The transverse-field Ising model on a 9-site fragment of the face-centred cubic lattice, at Γ = 4

With Pauli matrices on 9 sites, H = C − Γ Σ Xᵢ and C = Σ J ZᵢZⱼ over 11 bonds:
J = 1 on 1–2, 2–4, 2–5, 3–4, 4–6, 5–6, 5–7, 6–7, 7–8, 7–9, 8–9
Bound the lowest energy E₀.

Bounds are rounded outwards (lower ones down, upper ones up), and the values g(b) are rounded down before they are summed. Errors come from the printed bounds.

C is least, −7, in 12 configurations, such as {1,4,5,7} down, which frustrates 5–7, 8–9. So −7 − 9×4 = −43 ≤ E₀ ≤ −36, the energy with every X = 1. Give each site half of its bonds' energy, of size at most ½Σ|J|. Xᵢ anticommutes with that, so E₀ ≥ −2×√(4² + 0.5²) − 2×√(4² + 1²) − 4×√(4² + 1.5²) − √(4² + 2²) ≥ −37.869.

No off-diagonal element is positive, so E₀ ≥ min Hψ/ψ over configurations, for any ψ > 0 (Barta). Take ψ = r^(C/2) with r = 0.89. If flipping site i raises C by 2bᵢ, then Hψ/ψ = Σ g(bᵢ) with g(b) = −b/2 − 4×0.89ᵇ, which is at least −4.51 at b = 4, −4.32 at 3, −4.169 at 2, −4.06 at 1, −4 at 0, −3.995 at −1, −4.05 at −2, −4.175 at −3, −4.376 at −4. The worst configuration at each value of C:
C | configurations | down spins of the worst | Hψ/ψ
−7 | 12 | {1,4,5,7} | 3g(3) + g(2) + 3g(1) + 2g(0) ≥ −37.309
−5 | 42 | {2,3,7} | g(4) + g(3) + 4g(1) + 2g(0) + g(−1) ≥ −37.065
−3 | 88 | {1,4,5} | 3g(3) + 3g(1) + 3g(−2) ≥ −37.29
−1 | 128 | {4,5} | 2g(3) + 3g(1) + g(−1) + 3g(−2) ≥ −36.965
1 | 112 | {2,8} | g(3) + g(2) + g(1) + g(0) + 3g(−1) + g(−2) + g(−3) ≥ −36.759
3 | 68 | {2,3} | g(3) + 3g(1) + g(−1) + 2g(−2) + g(−3) + g(−4) ≥ −37.146
5 | 40 | {2} | g(3) + g(1) + 3g(−1) + 2g(−2) + g(−3) + g(−4) ≥ −37.016
7 | 16 | {1,3} | 2g(1) + 2g(−1) + 2g(−2) + 2g(−3) + g(−4) ≥ −36.936
9 | 4 | {1} | g(1) + 2g(−1) + 2g(−2) + 3g(−3) + g(−4) ≥ −37.051
11 | 2 | {} | 2g(−1) + 2g(−2) + 4g(−3) + g(−4) ≥ −37.166
So Barta's bound is E₀ ≥ −37.309.

The eigenvector certifies −36.65111 ≤ E₀ ≤ −36.65110. It has mean X ≈ 0.98, and weight ≈ 0.055 on the 12 minima of C. Optimized Barta and Rayleigh bounds, with sizes counted after symmetry, and errors from that upper end relative to the 0.6511 that it gains below −36:
  log ψ ∝ C (1 parameter): −37.284 (97.2%) and −36.6468 (0.66%)
  a weight per bond (7 parameters): −37.157 (78%) and −36.6476 (0.54%)
  + ZᵢZⱼ at distance 2 (12 parameters): −36.705 (8.3%) and −36.65106 (<0.01%)
  + all ZᵢZⱼ (17 parameters): −36.678 (4.1%) and −36.65109 (<0.01%)
  + any function of each bᵢ (21 parameters): −36.6565 (0.83%) and −36.65110 (<0.01%)
Minimizing ⟨H⟩ subject only to ⟨O†O⟩ ≥ 0 needs no enumeration. It gives −36.6597 (1.3%; 56 moments) with O spanned by 1 and single Paulis, −36.6597 (1.3%; 107 moments) with bond ZZ too and −36.65114 (<0.01%; 519 moments, 0.2 s) with all bond strings.

The two simple lower bounds at other fields, each retuned, with wC shared out among the sites and the rest bounded by C's minimum:
Γ | w | anticommutation ≥ | r | Barta ≥ | E₀ ≤
0.25 | 0.15 | −8.80 | 0.47 | −7.99 | −7.66
1 | 0.6 | −14.17 | 0.692 | −12.55 | −11.45
3 | 1 | −29.43 | 0.8584 | −28.64 | −27.85
10 | 1 | −90.78 | 0.9522 | −90.56 | −90.26